Temple's bound with a proved gap for 2-pyrone in the Hubbard model

The molecule is C₅H₄O₂, with the SMILES O=C1C=CC=CO1. Its seven heavy atoms, numbered in that order, have one π orbital each, and the seven bonds are 1–2–…–7 and 2–7. The Hamiltonian is H = −t Σ hᵢⱼ + Σ εᵢnᵢ + U Σ nᵢ↑nᵢ↓, where hᵢⱼ = Σσ (c†ᵢσ cⱼσ + h.c.) hops along a bond. Here t = 1 and U = 0.75, so energies are in units of t. The site energy εᵢ is −1 on oxygen 1, −2.375 on oxygen 7, and 0 elsewhere.

With eight π electrons and total spin 0, this finite lattice model has 490 multiplets, with energies E₀ ≤ E₁ ≤ …. We bound E₀ from both sides, using only products of the Hamiltonian with vectors.

Bounds are rounded outwards: lower ones (including Temple's ρ) down, and upper ones (the mean energies) up. Differences and percentages come from the printed numbers.

Temple's inequality says that a state with mean energy m and variance σ² gives E₀ ≥ m − σ²/(ρ − m), provided that m < ρ ≤ E₁. It follows from ⟨(H − E₀)(H − ρ)⟩ ≥ 0. A Ritz value for E₁ is an upper bound, so it can't serve as ρ. But the repulsion is positive, so no level Eⱼ falls as U grows, with the site energies held fixed, and at U = 0 all are known. The Hückel levels are −3.1678, −1.6722, −1.4831, −0.6536, 0.5783, 1.1393 and 1.8841. Listing their occupations from the lowest up, the free singlets begin:

level | occupations | energy
E₀ | 2222 | −13.9534
E₁ | 22211 | −12.7215
E₂ | 222101 | −12.1605
E₃ | 22121 | −11.8920
E₄ | 21221 | −11.7029
E₅ | 22202 | −11.4896
E₆ | 2221001 | −11.4157
E₇ | 221201 | −11.3310
E₈ | 212201 | −11.1419
E₉ | 222011 | −10.9286
E₁₀ | 22112 | −10.6601

The free E₁ gives ρ = −12.722, but at U = 0.75 the best trial state has m = −12.110031, which is above it. So start from E₁₀ ≥ −10.661 and raise U in steps, with the start and the steps planned from the numerical low spectrum up to the final U. Eⱼ ≥ x means that at most j levels lie below x, so finding i of them in a window under x leaves at most j − i below the window, there and at all larger U. Residuals verify each value to 10⁻⁴ (<0.01 s in all, without the planning).

U | known | eigenvalues found below that | conclusion
0.1 | E₁₀ ≥ −10.661 | −10.6774, −10.8954, −11.0682, −11.1619, −11.2365, −11.4544, −11.6303 | E₃ ≥ −11.631
0.2 | E₃ ≥ −11.631 | −11.6540 | E₂ ≥ −11.655
0.4 | E₂ ≥ −11.655 | −11.7286 | E₁ ≥ −11.729

So ρ = −11.729 is valid at U = 0.75, whereas such a chain from E₈ or E₉ is estimated to end near −11.85. The trial states are Lanczos vectors grown from the free ground singlet, which has Σ⟨nᵢ↑nᵢ↓⟩ = 0.7361 + 0.1400 + 0.2893 + 0.1870 + 0.2832 + 0.1554 + 0.7591 = 2.5501, and so m ≈ −13.9534 + 0.75×2.5501. The tridiagonal matrix begins with −12.04, −6.82, −6.01, −4.25, −3.37 on its diagonal and 0.56, 1.79, 2.96, 4.01 beside it. Lehmann's bound is Temple's for the vector of the same Krylov space that makes it highest. Widths are shares of the 0.0690 that m gains in all.

Lanczos steps | m ≥ E₀ | σ² | ρ − m | Temple | width | Lehmann | width
0 | −12.041 | 0.315 | 0.312 | −13.06 | 1477% | −13.06 | 1477%
1 | −12.1006 | 0.03583 | 0.3716 | −12.198 | 141% | −12.187 | 125%
2 | −12.107 | 0.0103 | 0.378 | −12.135 | 41% | −12.128 | 30%
3 | −12.1088 | 0.00421 | 0.3798 | −12.120 | 16% | −12.1158 | 10%
4 | −12.1095 | 0.00192 | 0.3805 | −12.1146 | 7.4% | −12.1124 | 4.2%
6 | −12.10994 | 0.000439 | 0.38094 | −12.1111 | 1.7% | −12.11052 | 0.84%
8 | −12.110022 | 0.000054 | 0.381022 | −12.11017 | 0.21% | −12.110108 | 0.12%
10 | −12.110031 | 0.0000052 | 0.381031 | −12.110045 | 0.020% | −12.110041 | 0.014%

Taking E₀ ≈ −12.110031, after one step the upper bound is off by 0.0094 and Temple's by 0.088. The inequality allows the admixed states to sit at ρ, 0.381 above E₀, while their typical excitation energy σ²/(m − E₀) is 0.03583/0.0094 ≈ 3.8. The numerical E₁ ≈ −10.905 in place of ρ would narrow Temple's last bracket by a factor of 3.16. Temple's last bound is −12.110045, and Lehmann's best gives −12.110041 ≤ E₀ ≤ −12.110031. This singlet is nondegenerate, with the next at least 0.381031 higher.